Kambe's coupling scheme for a Heisenberg magnet on a graph of seven sites and 13 bonds

Site i has spin sᵢ and spin vector Sᵢ (ħ = 1). Find the lowest eigenvalue E₀, and the fields h at which the magnetization jumps when −hΣᵢ Sᵢᶻ is added, for
  (a) H = 2S₁·S₂ + S₁·S₅ + S₁·S₆ + S₁·S₇ + S₂·S₅ + S₂·S₆ + S₂·S₇ + S₃·S₅ + S₃·S₆ + S₃·S₇ + S₄·S₅ + S₄·S₆ + S₄·S₇, with all spins 1
  (b) H = 4S₁·S₂ + S₁·S₅ + S₁·S₆ + S₁·S₇ + S₂·S₅ + S₂·S₆ + S₂·S₇ + S₃·S₅ + S₃·S₆ + S₃·S₇ + S₄·S₅ + S₄·S₆ + S₄·S₇, with all spins 1/2
  (c) H = 6S₁·S₂ + S₁·S₅ + S₁·S₆ + S₁·S₇ + S₂·S₅ + S₂·S₆ + S₂·S₇ + S₃·S₅ + S₃·S₆ + S₃·S₇ + S₄·S₅ + S₄·S₆ + S₄·S₇, with all spins 1/2
  (d) H = S₁·S₂ + 3S₁·S₅ + 3S₁·S₆ + 3S₁·S₇ + 3S₂·S₅ + 3S₂·S₆ + 3S₂·S₇ + 3S₃·S₅ + 3S₃·S₆ + 3S₃·S₇ + 3S₄·S₅ + 3S₄·S₆ + 3S₄·S₇, with spin 5/2 on sites 1 and 2; 1/2 on sites 3, 4, 5, 6 and 7

(a) Let A = S₁ + S₂, B = S₃ + S₄, C = A + B, D = S₆ + S₇, F = S₅ + D, S = C + F. Then
  H = 2S₁·S₂ + C·F = A² − (1/2)C² − (1/2)F² + (1/2)S² − 4.
These squares commute, a group of spin p has the square p(p + 1), and only the triangle rule ties their spins. For each spin of each group, keep the least sum of the terms within it, with the spins of its two parts that reach it:
  For A, spin 0 gives 0; 1 gives 2; 2 gives 6
  For B, spin 0 gives 0; 1 gives 0; 2 gives 0
  For C, spin 0 from (0, 0) gives 0; 1 from (0, 1) gives −1; 2 from (0, 2) gives −3; 3 from (1, 2) gives 2 − 6 = −4; 4 from (2, 2) gives 6 − 10 = −4
  For D, spin 0 gives 0; 1 gives 0; 2 gives 0
  For F, spin 0 from (1, 1) gives 0; 1 from (1, 0) gives −1; 2 from (1, 1) gives −3; 3 from (1, 2) gives −6
  For S, spin 0 from (3, 3) gives −4 − 6 = −10; 1 from (3, 3) gives −4 − 6 + 1 = −9; 2 from (3, 3) gives −4 − 6 + 3 = −7; 3 from (3, 3) gives −4 − 6 + 6 = −4; 4 from (3, 3) gives −4 − 6 + 10 = 0; 5 from (3, 3) gives −4 − 6 + 15 = 5; 6 from (3, 3) gives −4 − 6 + 21 = 11; 7 from (4, 3) gives −4 − 6 + 28 = 18

So E₀ = −10 − 4 = −14, at total spin 0. Minimizing each square separately would give −20, 43% too low. The slopes of the lower convex hull of the last line are the fields: the magnetization jumps to 1 at h = 1, to 2 at h = 2, to 3 at h = 3, to 4 at h = 4, to 5 at h = 5, to 6 at h = 6 and to 7 at h = 7.

(b) With the same groups,
  H = 4S₁·S₂ + C·F = 2A² − (1/2)C² − (1/2)F² + (1/2)S² − 3.
The least partial sums are
  For A, spin 0 gives 0; 1 gives 4
  For B, spin 0 gives 0; 1 gives 0
  For C, spin 0 from (0, 0) gives 0; 1 from (0, 1) gives −1; 2 from (1, 1) gives 4 − 3 = 1
  For D, spin 0 gives 0; 1 gives 0
  For F, spin 1/2 from (1/2, 0) gives −3/8; 3/2 from (1/2, 1) gives −15/8
  For S, spin 1/2 from (1, 3/2) gives −1 − 15/8 + 3/8 = −5/2; 3/2 from (1, 3/2) gives −1 − 15/8 + 15/8 = −1; 5/2 from (1, 3/2) gives −1 − 15/8 + 35/8 = 3/2; 7/2 from (2, 3/2) gives 1 − 15/8 + 63/8 = 7

So E₀ = −5/2 − 3 = −11/2, at total spin 1/2. Minimizing each square separately would give −15/2, 36% too low. The magnetization jumps to 3/2 at h = 3/2, to 5/2 at h = 5/2 and to 7/2 at h = 11/2.

(c) With the same groups,
  H = 6S₁·S₂ + C·F = 3A² − (1/2)C² − (1/2)F² + (1/2)S² − 9/2.
The least partial sums are
  For A, spin 0 gives 0; 1 gives 6
  For B, spin 0 gives 0; 1 gives 0
  For C, spin 0 from (0, 0) gives 0; 1 from (0, 1) gives −1; 2 from (1, 1) gives 6 − 3 = 3
  For D, spin 0 gives 0; 1 gives 0
  For F, spin 1/2 from (1/2, 0) gives −3/8; 3/2 from (1/2, 1) gives −15/8
  For S, spin 1/2 from (1, 3/2) gives −1 − 15/8 + 3/8 = −5/2; 3/2 from (1, 3/2) gives −1 − 15/8 + 15/8 = −1; 5/2 from (1, 3/2) gives −1 − 15/8 + 35/8 = 3/2; 7/2 from (2, 3/2) gives 3 − 15/8 + 63/8 = 9

So E₀ = −5/2 − 9/2 = −7, at total spin 1/2. Minimizing each square separately would give −9, 29% too low. The magnetization jumps to 3/2 at h = 3/2, to 5/2 at h = 5/2 and to 7/2 at h = 15/2.

(d) With the same groups,
  H = S₁·S₂ + 3C·F = (1/2)A² − (3/2)C² − (3/2)F² + (3/2)S² − 35/4.
The least partial sums are
  For A, spin 0 gives 0; 1 gives 1; 2 gives 3; 3 gives 6; 4 gives 10; 5 gives 15
  For B, spin 0 gives 0; 1 gives 0
  For C, spin 0 from (0, 0) gives 0; 1 from (0, 1) gives −3; 2 from (1, 1) gives 1 − 9 = −8; 3 from (2, 1) gives 3 − 18 = −15; 4 from (3, 1) gives 6 − 30 = −24; 5 from (4, 1) gives 10 − 45 = −35; 6 from (5, 1) gives 15 − 63 = −48
  For D, spin 0 gives 0; 1 gives 0
  For F, spin 1/2 from (1/2, 0) gives −9/8; 3/2 from (1/2, 1) gives −45/8
  For S, spin 1/2 from (2, 3/2) gives −8 − 45/8 + 9/8 = −25/2; 3/2 from (3, 3/2) gives −15 − 45/8 + 45/8 = −15; 5/2 from (4, 3/2) gives −24 − 45/8 + 105/8 = −33/2; 7/2 from (5, 3/2) gives −35 − 45/8 + 189/8 = −17; 9/2 from (6, 3/2) gives −48 − 45/8 + 297/8 = −33/2; 11/2 from (6, 3/2) gives −48 − 45/8 + 429/8 = 0; 13/2 from (6, 3/2) gives −48 − 45/8 + 585/8 = 39/2; 15/2 from (6, 3/2) gives −48 − 45/8 + 765/8 = 42

So E₀ = −17 − 35/4 = −103/4, at total spin 7/2. Minimizing each square separately would give −305/4, 196% too low. The magnetization jumps to 9/2 at h = 1/2, to 11/2 at h = 33/2, to 13/2 at h = 39/2 and to 15/2 at h = 45/2.